Handy–Bessis bounds for the asymmetric double well 2x⁴ − 4x² + 2x

A particle on the whole line has H = ½p² + V, with V = 2x⁴ − 4x² + 2x and ħ = m = 1. V has a local minimum of −4.11 at x ≈ −1.11; a local minimum of −0.147 at x ≈ 0.838; a local maximum of 0.259 at x ≈ 0.270. Bound the lowest level, E₀.

Bounds, including derived ones, are rounded outwards (lower ones down, upper ones up). Widths come from the printed numbers.

The lowest state has no node, so μₜ = ∫xᵗψ dx are the moments of a positive measure. For a test function h, (H − E)h = R with
  R = −0.5h″ + (2x⁴ − 4x² + 2x − E)h.
At E = E₀, ∫Rψ dx = 0. Taking h = xᵗ gives
  2μₜ₊₄ − 4μₜ₊₂ + 2μₜ₊₁ − Eμₜ − 0.5t(t − 1)μₜ₋₂ = 0
With μ₀ = 1, in terms of E, μ₁, μ₂ and μ₃,
  μ₄ = 0.5E − μ₁ + 2μ₂
  μ₅ = 0.5Eμ₁ − μ₂ + 2μ₃
  μ₆ = 0.5 + E − 2μ₁ + 4μ₂ + 0.5Eμ₂ − μ₃
  μ₇ = −0.5E + 2.5μ₁ + Eμ₁ − 4μ₂ + 4μ₃ + 0.5Eμ₃

Their Hankel matrix must be positive. For instance,
  μ₂μ₄ − μ₃² = 0.5Eμ₂ − μ₁μ₂ + 2μ₂² − μ₃² ≥ 0
  μ₄μ₆ − μ₅² = 0.25E + 0.5E² − 0.5μ₁ − 2Eμ₁ + μ₂ + 4Eμ₂ + 0.25E²μ₂ − 0.5Eμ₃ + 2μ₁² − 0.25E²μ₁² − 8μ₁μ₂ + 0.5Eμ₁μ₂ + μ₁μ₃ − 2Eμ₁μ₃ + 7μ₂² + Eμ₂² + 2μ₂μ₃ − 4μ₃² ≥ 0
Where that fails, some h has R > 0, which the integral above forbids at E₀. At E = −3,
  h = x⁶ + 30x³ + 50x² + 17x + 20
  h″ = 30x⁴ + 180x + 100
  R = 2x¹⁰ − 4x⁸ + 62x⁷ + 103x⁶ − 86x⁵ − 115x⁴ + 122x³ + 104x² + x + 10
R is positive, with minimum 0.48 at x ≈ −1.06. As h > 0 too, the local energy E + R/h exceeds E, and E₀ > −3 (Barta).
At E = −1.3,
  h = x⁸ + 2x⁷ − 6x⁶ − 10x⁵ + 13x⁴ + 10.7x³ − 5x² + 17.8x + 1.4
  h″ = 56x⁶ + 84x⁵ − 180x⁴ − 200x³ + 156x² + 64.2x − 10
  R = 2x¹² + 4x¹¹ − 16x¹⁰ − 26x⁹ + 55.3x⁸ + 52x⁷ − 117.8x⁶ − 36.2x⁵ + 151.1x⁴ + 32.71x³ − 54.5x² − 6.16x + 6.82
R is positive, with minimum 0.14 at x ≈ −1.47. Here h changes sign at x ≈ −1.81 and −0.0768. Kept only where h < 0, so that hR < 0, the test function is a trial state of energy below E, so E₀ < −1.3.
The table has the best bounds found as more moments are used, each with an exactly checked h. Diagonalization guides the search for E. The interval's width is relative to the first excitation energy, E₁ − E₀ ≈ 2.74.

moments up to | matrix size | E₀ | width | seconds
x⁴ | 3 | ≥ −4.2 | — | 0.02
x⁶ | 4 | ≥ −4.2 | — | 0.02
x⁸ | 5 | ≥ −3.1 | — | 0.03
x¹⁰ | 6 | [−2.7, 0.6] | 1.2 | 0.04
x¹² | 7 | [−2.7, −1.4] | 0.47 | 0.04
x¹⁴ | 8 | [−2.21, −1.50] | 0.26 | 0.05
x¹⁶ | 9 | [−2.14, −1.82] | 0.12 | 0.05
x²⁰ | 11 | [−2.015, −1.952] | 0.023 | 0.07
x²⁴ | 13 | [−2.004, −1.991] | 0.0047 | 0.1
x²⁸ | 15 | [−1.9985, −1.9965] | 7.3×10⁻⁴ | 0.1
x³² | 17 | [−1.99727, −1.99695] | 1.2×10⁻⁴ | 0.2
x⁴⁰ | 21 | [−1.9971198, −1.9971122] | 2.8×10⁻⁶ | 0.3

Any positive factor may multiply both the measure and the test function, which changes the recursion. With moments up to x²⁰, and factors scaled to the diagonalized state's size:

factor | E₀ | width
exp(−0.1x²) | [−2.013, −1.966] | 0.017
exp(−0.3x²) | [−2.012, −1.985] | 0.0099
exp(−0.6x²) | [−2.006, −1.9940] | 0.0044

With the factor exp(−0.6x²),
  R = −0.5h″ + 1.2xh′ + (2x⁴ − 4.72x² + 2x + 0.6 − E)h
  2μₜ₊₄ − 4.72μₜ₊₂ + 2μₜ₊₁ + [0.6(2t + 1) − E]μₜ − 0.5t(t − 1)μₜ₋₂ = 0
At E = −2.2,
  h = x⁸ − 5x⁶ + 4x⁵ + 7x⁴ − 7x³ + 11x² − 6x + 5.2
  h′ = 8x⁷ − 30x⁵ + 20x⁴ + 28x³ − 21x² + 22x − 6
  h″ = 56x⁶ − 150x⁴ + 80x³ + 84x² − 42x + 22
  R = 2x¹² − 14.72x¹⁰ + 10x⁹ + 50x⁸ − 42.88x⁷ − 81.04x⁶ + 70.24x⁵ + 72.68x⁴ − 34.48x³ − 21.344x² + 7.4x + 3.56
R is positive, with minimum 0.28 at x ≈ −0.427. Also h > 0, so E₀ > −2.2.

moments up to | E₀ with this factor | width | seconds
x⁴ | ≥ −4.5 | — | 0.02
x⁶ | [−3.2, 1.1] | 1.6 | 0.03
x⁸ | [−3.1, −0.5] | 0.95 | 0.03
x¹⁰ | [−2.47, −1.1] | 0.50 | 0.04
x¹² | [−2.14, −1.55] | 0.22 | 0.04
x¹⁴ | [−2.14, −1.93] | 0.077 | 0.05
x¹⁶ | [−2.037, −1.952] | 0.031 | 0.06
x²⁰ | [−2.006, −1.9940] | 0.0044 | 0.07
x²⁴ | [−1.9977, −1.9960] | 6.2×10⁻⁴ | 0.1
x²⁸ | [−1.99719, −1.99699] | 7.3×10⁻⁵ | 0.1
x³² | [−1.997134, −1.997110] | 8.8×10⁻⁶ | 0.2
x⁴⁰ | [−1.99711607, −1.99711574] | 1.2×10⁻⁷ | 0.3

E₀ is concave in the coefficient of x⁴ in V, with slope ⟨x⁴⟩. The same method gives E₀ ≥ −2.0418674 at 1.97 and E₀ ≥ −1.9536214 at 2.03. The chords to E₀ ≤ −1.99711574 at 2 put ⟨x⁴⟩ in [1.449, 1.492], and diagonalization gives 1.470.

Perturbation theory about the oscillator 0.72x², whose lowest state is exp(−0.6x²), multiplies that state by 1 + h₁ + h₂ + …, with
  h₁ = (−200x + 111x² − 50x⁴)/120
  h₂ = (−166000x + 519190x² − 199600x³ + 100639x⁴ + 180000x⁵ − 49900x⁶ + 22500x⁸)/259200
Its partial sums, of the terms as rounded, compare with the best bounds on E₀ as follows.

order | energy term | sum | (sum − nearer bound)/(E₁ − E₀)
0 and 1 | −0.325 | −0.325 | 0.61
2 | ≈ −2.003 | −2.328 | −0.12
3 | ≈ 4.307 | 1.979 | 1.5
4 | ≈ −64.370 | −62.391 | −22

Let E* be the lowest level for V = 2x⁴ − 2x² + 2x. With test functions exp(−0.6x²) h,
  R = −0.5h″ + 1.2xh′ + (2x⁴ − 2.72x² + 2x + 0.6 − E)h
  2μₜ₊₄ − 2.72μₜ₊₂ + 2μₜ₊₁ + [0.6(2t + 1) − E]μₜ − 0.5t(t − 1)μₜ₋₂ = 0
  μ₄ = −0.3 + 0.5E − μ₁ + 1.36μ₂
  μ₅ = −0.9μ₁ + 0.5Eμ₁ − μ₂ + 1.36μ₃
  μ₆ = (115 + 850E − 1700μ₁ + 437μ₂ + 625Eμ₂ − 1250μ₃)/1250
At E = −0.8,
  h = x⁶ + 2x⁵ − 3x⁴ − x³ + 7x² − 6x + 5.5
  h′ = 6x⁵ + 10x⁴ − 12x³ − 3x² + 14x − 6
  h″ = 30x⁴ + 40x³ − 36x² − 6x + 14
  R = 2x¹⁰ + 4x⁹ − 8.72x⁸ − 5.44x⁷ + 34.76x⁶ − 0.48x⁵ − 43.64x⁴ + 5.32x³ + 17.64x² − 1.6x + 0.7
R is positive, with minimum 0.62 at x ≈ −0.930. Also h > 0, so E* > −0.8.
At E = 0.3,
  h = x⁴ − 0.7x² + 2x − 0.8
  h′ = 4x³ − 1.4x + 2
  h″ = 12x² − 1.4
  R = 2x⁸ − 4.12x⁶ + 6x⁵ + 5.404x⁴ − 6.84x³ − 1.714x² + 1.4x + 0.46
R is positive, with minimum 0.093 at x ≈ −0.327. Here h changes sign at x ≈ −1.53 and 0.450, so E* < 0.3.
Moments up to x⁴⁰ put E* in [−0.43636905, −0.43636898], and E* − E₀ in [1.56074669, 1.56074709].